Saturation field of competing exchange on the kagome lattice with fully connected hexagons, J = (0.6, −1, 1)

Spins 1/2 sit on the infinite kagome lattice with fully connected hexagons. Its 2D cell has three sites (A1 to A3), and A2(0,−1) is A2 shifted by (0,−1) cells. Each cell's 15 bonds form three symmetry classes:
class 1, J₁ = 0.6: A1–A2, A1–A2(0,−1), A1–A3, A1–A3(1,−1), A2–A3, A2–A3(1,0) (making a connected net)
class 2, J₂ = −1: A1–A2(−1,0), A1–A2(1,−1), A1–A3(1,0), A1–A3(0,−1), A2–A3(0,1), A2–A3(1,−1) (second neighbours, making separate nets)
class 3, J₃ = 1: A1–A1(1,0), A2–A2(1,−1), A3–A3(0,1) (diameters of the hexagons, making chains)
H = Σ J Sᵢ·Sⱼ − h Σ Sᶻᵢ counts each bond once, with ħ = 1. Bound h*, the least h at which the fully polarized state is a ground state.

Bounds are rounded outwards (lower ones down, upper ones up), and a tiny safety margin can shift even round values. Gaps come from the printed bounds.

Let p₁, p₂, p₃ average the singlet projector Π = 1/4 − S·S by class, and n average ν = 1/2 − Sᶻ. A cell's energy exceeds the polarized state's by −3.6 p₁ + 6p₂ − 3p₃ + 3hn. Since 0 ≤ Πᵢⱼ ≤ νᵢ + νⱼ, and the antiferromagnetic couplings sum to 4.4 at A1, h* ≤ 4.4.

Give a magnon, or one flipped spin, the amplitudes u = 0, −1, 1 on A1, A2, A3, changing sign with each step along the second axis. A bond's Π is then (Δu)²/2, and by class Σ(Δu)² is 4 × 1² + 2 × 2² = 12, 4 × 1² = 4 and 2 × 2² = 8. So h* ≥ (0.6 × 12 − 4 + 8)/(2 × 2) = 14/5 = 2.8.

This optimized state lies below the polarized one for h under its entry, by interval arithmetic.
state | h* ≥
one magnon, with Bloch phases (120°, −120°) per cell | 3.299
A search for compact bound states of two, three or four magnons found none that beats one magnon.

Spread the coefficients of −3.6 p₁ + 6p₂ − 3p₃ + 3hn over a cluster to make an operator W, perhaps with added terms whose weights cancel over equivalent places. If W ≥ 0, then summing its symmetry copies shows that no state lies below the polarized one, so h* ≤ h. Here is one of 24 clusters tried with tuned weights, the best trade-off of bound and simplicity in its size range:
I, a class-1 bond with three of its 13 neighbours: A1, A2, A3, A1(1,0), A2(1,−1)
The table has the best h at which a search by Newton's method certified each, to 0.001, with the number of free weights in brackets.
cluster | sites | equal weights | tuned weights | added pair terms | added three-site terms | gap relative to 3.299 | seconds
I | 5 | 4.394 | 3.340 (4) | 3.301 (8) | 3.301 (13) | 0.061% | 0.4

At h = 3.35, number the sites of I from 1 to 5 and share out these weights evenly:
Π, class 1, total −3.6: −0.51 over 1–2; −4.09 over 1–3, 2–3; 1 over 4–5
Π, class 2, total 6: 6 over 1–5, 2–4
Π, class 3, total −3: −3 over 1–4, 2–5
ν, total 10.05: 6.08 over 1, 2; 2.95 over 3; 1.02 over 4, 5
With 1 to 5 flipped spins, W's lowest levels are 0.0027, 0.0097, 1.4, 4.2, 10. Interval Cholesky factorization proves W ≥ 0.0026 outside the polarized state, where it vanishes, so h* ≤ 3.35. The table's 3.340 comes from a separate certificate at that h, with the weights tuned to seven decimals.

The best upper bound is the table's entry for I with added pair terms, whose certificate isn't printed. So 3.299 ≤ h* ≤ 3.301. The two sides are only 0.002 apart.